Free energy of the two-species Widom–Rowlinson gas on a two-dimensional net with coordination 4 and 5

The infinite net has sites A, B, C and D in each cell (x,y). The bonds are A–B, A–C, A–C(0,−1), A–D(1,−1), B–C, B–C(−1,0), B–D, B–D(0,−1), C–D and their translates, where a bare letter means cell 0. Each site is empty (0, with n = 0) or holds a particle a or b (n = 1). cᵢⱼ is 1 for two particles of different species and otherwise 0. The Boltzmann weight has a factor (1 − cᵢⱼ) for each bond and (1/2)^nᵢ for each site. Z sums these weights on a box of N sites with free boundaries. Bound p = lim (ln Z)/N, which is −βf per site.

Bounds are rounded outwards (lower ones down, upper ones up). Gaps and percentages come from the printed numbers.

Give the states 0, a, b independent probabilities (2/3, 1/3, 0) on every site, which breaks no exclusion. By Gibbs–Bogoliubov, p is at least any state's entropy plus its mean log weight, here 0.6365 + (1/3) ln(1/2), so p ≥ 0.4054.

Order the sites by y, then x, then letter, and write the weight as a product of one factor W per site, which depends on that site and on a few earlier ones, its shield. Summing over the last site turns its W into a number R(shield), and so on backwards, so each site multiplies Z by between min R and max R. Moving a positive factor from some sites in one W to their translates in another leaves p unchanged, and can make R more even. Each site is numbered 0, and its shield 1, 2, … is the first k of its list, but always includes those before the semicolon, with which it interacts.
A: D(1,−1), C(0,−1); C(−1,0), D(0,−1), D(2,−1), C(1,−1), D(−1,0)
B: A, C(−1,0), D(0,−1); D(1,−1), D(−1,0), D(2,−1), C(1,−1)
C: B, A; D(1,−1), D(2,−1), C(1,−1), C(−1,0), D(−1,0)
D: C, B; C(−1,0), D(−1,0), D(−2,0), D(1,−1), C(−2,0)
Shield states are listed up to permuting the species. States that break an exclusion within the shield cannot occur, and are left out.

With nothing moved, only the sites that interact with site 0 matter.
A: W = (1 − c₀₁)(1 − c₀₂) · (1/2)^n₀, so R(00) = 1 + 2×1/2 = 2, R(0a) = R(a0) = R(aa) = 1 + 1/2 = 3/2, R(ab) = 1.
B: W = (1 − c₀₁)(1 − c₀₂)(1 − c₀₃) · (1/2)^n₀, so R(000) = 1 + 2×1/2 = 2, R(0ab) = R(a0b) = R(aab) = R(ab0) = R(aba) = R(abb) = 1, and otherwise R = 3/2.
C: With the exclusion already obeyed on 1–2, W = (1 − c₀₁)(1 − c₀₂) · (1/2)^n₀, so R(00) = 1 + 2×1/2 = 2, R(0a) = R(a0) = R(aa) = 1 + 1/2 = 3/2.
D: With the exclusion already obeyed on 1–2, W = (1 − c₀₁)(1 − c₀₂) · (1/2)^n₀, so R(00) = 1 + 2×1/2 = 2, R(0a) = R(a0) = R(aa) = 1 + 1/2 = 3/2.
Hence 1 × 1 × 3/2 × 3/2 ≤ e^(4p) ≤ 2 × 2 × 2 × 2, and 0.202 ≤ p ≤ 0.694.

At k = 2, move factors from 1 of A to 0 of D; 2 of C to 0 of A; 1 of C to 0 of B; 2 of D to 0 of B; 1 of D to 0 of C; 1,2 of C to 0,1 of B and 1,2 of D to 0,1 of C.
A: W = (1 − c₀₁)(1 − c₀₂) · (1/2)^n₀ · (4/3)^(−n₀ + n₁), so R(00) = 1 + 2×3/8 = 7/4, R(0a) = 1 + 3/8 = 11/8, R(a0) = R(aa) = 4/3 + 1/2 = 11/6, R(ab) = 4/3.
B: W = (1 − c₀₁)(1 − c₀₂)(1 − c₀₃) · (1/2)^n₀ · (5/6)^n₀ · (3/4)^(n₀ − n₀n₁), so R(000) = 1 + 2×5/16 = 13/8, R(00a) = R(0a0) = R(0aa) = 1 + 5/16 = 21/16, R(a00) = R(a0a) = R(aa0) = R(aaa) = 1 + 5/12 = 17/12, and otherwise R = 1.
C: With the exclusion already obeyed on 1–2, W = (1 − c₀₁)(1 − c₀₂) · (1/2)^n₀ · (4/3)^(−n₀ + n₀n₁ − n₁n₂ + n₂) · (6/5)^n₁, so R(00) = 1 + 2×3/8 = 7/4, R(0a) = 4/3 + 1/2 = 11/6, R(a0) = R(aa) = 6/5 + 3/5 = 9/5.
D: With the exclusion already obeyed on 1–2, W = (1 − c₀₁)(1 − c₀₂) · (1/2)^n₀ · (3/4)^(n₀ − n₁ + n₁n₂ − n₂), so R(00) = 1 + 2×3/8 = 7/4, R(0a) = R(a0) = R(aa) = 4/3 + 1/2 = 11/6.
Hence 4/3 × 1 × 7/4 × 7/4 ≤ e^(4p) ≤ 11/6 × 13/8 × 11/6 × 11/6, and 0.351 ≤ p ≤ 0.576.

Next, arbitrary moved factors are optimized for each side separately, the lower one by a local search. The upper bound is then the Markov entropy decomposition, which replaces the entropy per site by that of a site given its shield. Gaps are relative to Δ ≈ 0.500, the midpoint of the best bounds.
k | shield states | p ≥ | p ≤ | gap/Δ | time
2 | 27 | 0.474 | 0.545 | 14% | 0.2 s
3 | 46 | 0.481 | 0.519 | 7.6% | 0.3 s
4 | 111 | 0.492 | 0.505 | 2.6% | 0.4 s
5 | 293 | 0.4953 | 0.5033 | 1.6% | 0.7 s
6 | 776 | 0.4983 | 0.5013 | 0.60% | 3 s
7 | 1,841 | 0.49931 | 0.50013 | 0.16% | 28 s

The Bethe approximation, 0.4943, lies 1.0% of Δ below the best lower bound. At k = 5, the upper bound is 0.694 with nothing moved, 0.5771 with one-site factors, 0.5062 with pairs, 0.5035 with triples and 0.5033 with four-site factors, as with all factors.

The local distribution that attains the k = 7 upper bound has, uncertified, ⟨nᵢ⟩ = 0.314, against 0.333 in the product state. With the weight (1/2)^(nᵢ) changed to w^(nᵢ), w = 5/11 gives p ≤ 0.47084 and w = 11/20 gives p ≤ 0.53078. As p is convex in ln w, with slope ⟨nᵢ⟩, chords to p ≥ 0.49931 prove 0.298 ≤ ⟨nᵢ⟩ ≤ 0.331, averaged over sites. For the entropy s = p − ⟨nᵢ⟩ ln(1/2) that means 0.705 ≤ s ≤ 0.730, out of ln 3 = 1.099.